XY triangular-lattice fragment of seven spins with a staggered mode

With Pauli matrices X, Y, Z, and no cut-off on the quanta, whose energy is the unit,
H = h + a†a + gV(a + a†), g = 0.3,
h = 0.25(Z₁ + Z₂ + Z₃ + Z₄ + Z₅ + Z₆ + Z₇) + X₁X₂ + Y₁Y₂ + X₂X₃ + Y₂Y₃ + X₂X₄ + Y₂Y₄ + X₄X₅ + Y₄Y₅ + X₄X₆ + Y₄Y₆ + X₅X₆ + Y₅Y₆ + X₅X₇ + Y₅Y₇ + X₆X₇ + Y₆Y₇,
V = Z₁ − Z₂ + Z₃ + Z₄ − Z₅ − Z₆ + Z₇.
Enclose the lowest energy E.

Bounds are rounded outwards (lower ones down, upper ones up). Gaps come from the printed numbers.

h has the lowest level −8.272. With |A|² = A†A, dropping |a + gV|² leaves h − 0.09V² ≥ −9.846, where
V² = 7 − 2(Z₁Z₂ − Z₁Z₃ − Z₁Z₄ + Z₁Z₅ + Z₁Z₆ − Z₁Z₇ + Z₂Z₃ + Z₂Z₄ − Z₂Z₅ − Z₂Z₆ + Z₂Z₇ − Z₃Z₄ + Z₃Z₅ + Z₃Z₆ − Z₃Z₇ + Z₄Z₅ + Z₄Z₆ − Z₄Z₇ − Z₅Z₆ + Z₅Z₇ + Z₆Z₇).
The bound ignores the commutators
C = [h, V] = 4i(X₁Y₂ − Y₁X₂ − X₂Y₃ + Y₂X₃ − X₂Y₄ + Y₂X₄ + X₄Y₅ − Y₄X₅ + X₄Y₆ − Y₄X₆ − X₅Y₇ + Y₅X₇ − X₆Y₇ + Y₆X₇),
D = [V, C] = −16(X₁X₂ + Y₁Y₂ + X₂X₃ + Y₂Y₃ + X₂X₄ + Y₂Y₄ + X₄X₅ + Y₄Y₅ + X₄X₆ + Y₄Y₆ + X₅X₇ + Y₅Y₇ + X₆X₇ + Y₆Y₇),
C†C = 224 − 32(Z₁Z₂ − X₁X₃ − Y₁Y₃ − X₁X₄ − Y₁Y₄ + Z₂Z₃ + Z₂Z₄ − X₂X₅ − Y₂Y₅ − X₂X₆ − Y₂Y₆ − X₃X₄ − Y₃Y₄ + Z₄Z₅ + Z₄Z₆ + Z₅Z₇ + Z₆Z₇) + 64(X₄X₇ + Y₄Y₇ + X₅X₆ + Y₅Y₆) + 32(X₁Y₂X₄Y₅ − X₁Y₂Y₄X₅ − Y₁X₂X₄Y₅ + Y₁X₂Y₄X₅ + X₁Y₂X₄Y₆ − X₁Y₂Y₄X₆ − Y₁X₂X₄Y₆ + Y₁X₂Y₄X₆ − X₁Y₂X₅Y₇ + X₁Y₂Y₅X₇ + Y₁X₂X₅Y₇ − Y₁X₂Y₅X₇ − X₁Y₂X₆Y₇ + X₁Y₂Y₆X₇ + Y₁X₂X₆Y₇ − Y₁X₂Y₆X₇ − X₂Y₃X₄Y₅ + X₂Y₃Y₄X₅ + Y₂X₃X₄Y₅ − Y₂X₃Y₄X₅ − X₂Y₃X₄Y₆ + X₂Y₃Y₄X₆ + Y₂X₃X₄Y₆ − Y₂X₃Y₄X₆ + X₂Y₃X₅Y₇ − X₂Y₃Y₅X₇ − Y₂X₃X₅Y₇ + Y₂X₃Y₅X₇ + X₂Y₃X₆Y₇ − X₂Y₃Y₆X₇ − Y₂X₃X₆Y₇ + Y₂X₃Y₆X₇ + X₂Y₄X₅Y₇ − X₂Y₄Y₅X₇ − Y₂X₄X₅Y₇ + Y₂X₄Y₅X₇ + X₂Y₄X₆Y₇ − X₂Y₄Y₆X₇ − Y₂X₄X₆Y₇ + Y₂X₄Y₆X₇ − X₄X₅Y₆Y₇ − X₄Y₅X₆Y₇ − Y₄X₅Y₆X₇ − Y₄Y₅X₆X₇) + 64(X₄Y₅Y₆X₇ + Y₄X₅X₆Y₇).

Eigenstates have ⟨[H, Va]⟩ = ⟨(C − V)a − gV²⟩ = 0. Adding cg times this and its adjoint turns the square into |a + g(1 − c)V − gcC|², and leaves h − g²[(1 + c²)V² − c(1 − c)D + c²C†C]. Its lowest level, a lower bound on E for any c, is at least −9.531 at c = 0.03, −9.368 at 0.05, −9.124 at 0.1, −9.152 at 0.15 and −9.599 at 0.2 (near the best of eleven values tried, 40 ms in all). For c = 0.1 the operator is
h − 0.0909V² + 0.0081D − 0.0009C†C.

The adiabatic bound works with the coordinate q = (a + a†)/2 instead. The zero-point energy of an oscillator of frequency κ gives a†a ≥ (1 − κ²)q² − (1 − κ)/2, and what is left can be minimized at each q. The lowest level of h + 0.6qV is concave in q, so it lies above its chords, and its slope is at most 4.2 in size. At q = −2.8, −2.4, …, 2.8 it is at least −14.618, −13.264, −11.978, −10.781, −9.705, −8.798, −8.261, −8.273, −8.628, −9.298, −10.205, −11.281, −12.478, −13.764, −15.118. With κ = 0.15 the worst piece is −6.977 − 2.69q + 0.9775q² − 0.425, at q ≈ 1.376, so E ≥ −9.253. A finer and wider grid gives −9.236 at κ = 0.15, and a coherent state at q = 1.3 gives E ≤ −8.770.

Ritz gives −8.541 with 1 quantum, −8.684 with 2, −8.842 with 4 and −8.9080 with 8. From below, E ≥ x if every 128×128 pivot Fₙ = h + n − x − (n + 1)g²VFₙ₊₁⁻¹V is positive, where a completed square shows Fₙ ≥ n/2 for large n. With that and Ritz at 30 quanta, E is in [−8.9098920, −8.9098918] (0.4 s). Relative to the shift from h's level (≈ 0.638) the gaps are 147% (square), 34% (commutator) and 51% (adiabatic).

uncertified means | h | V² | D | C†C
lowest level at c = 0 | −7.85 | 22.17 | 131.88 | 340.42
at c = 0.1 | −7.66 | 23.99 | 128.21 | 357.24
Ritz state, with ⟨a†a⟩ ≈ 1.4 | −7.24 | 25.45 | 121.46 | 431.13

As g varies, with the lower bounds on the left:
g | square | commutator (c) | adiabatic (κ) | E | coherent state
0.075 | −8.352 | −8.305 (0.1) | −8.349 (0.9) | [−8.290, −8.289] | −8.275
0.15 | −8.601 | −8.413 (0.1) | −8.476 (0.75) | [−8.348, −8.347] | −8.289
0.225 | −9.065 | −8.638 (0.1) | −8.693 (0.45) | [−8.485, −8.484] | −8.347
0.3 | −9.846 | −9.124 (0.1) | −9.236 (0.15) | [−8.910, −8.909] | −8.770
0.45 | −13.185 | −12.551 (0.05) | −12.861 (0.05) | [−12.408, −12.407] | −12.363
0.6 | −19.691 | −19.278 (0.05) | −19.695 (0) | [−19.211, −19.210] | −19.192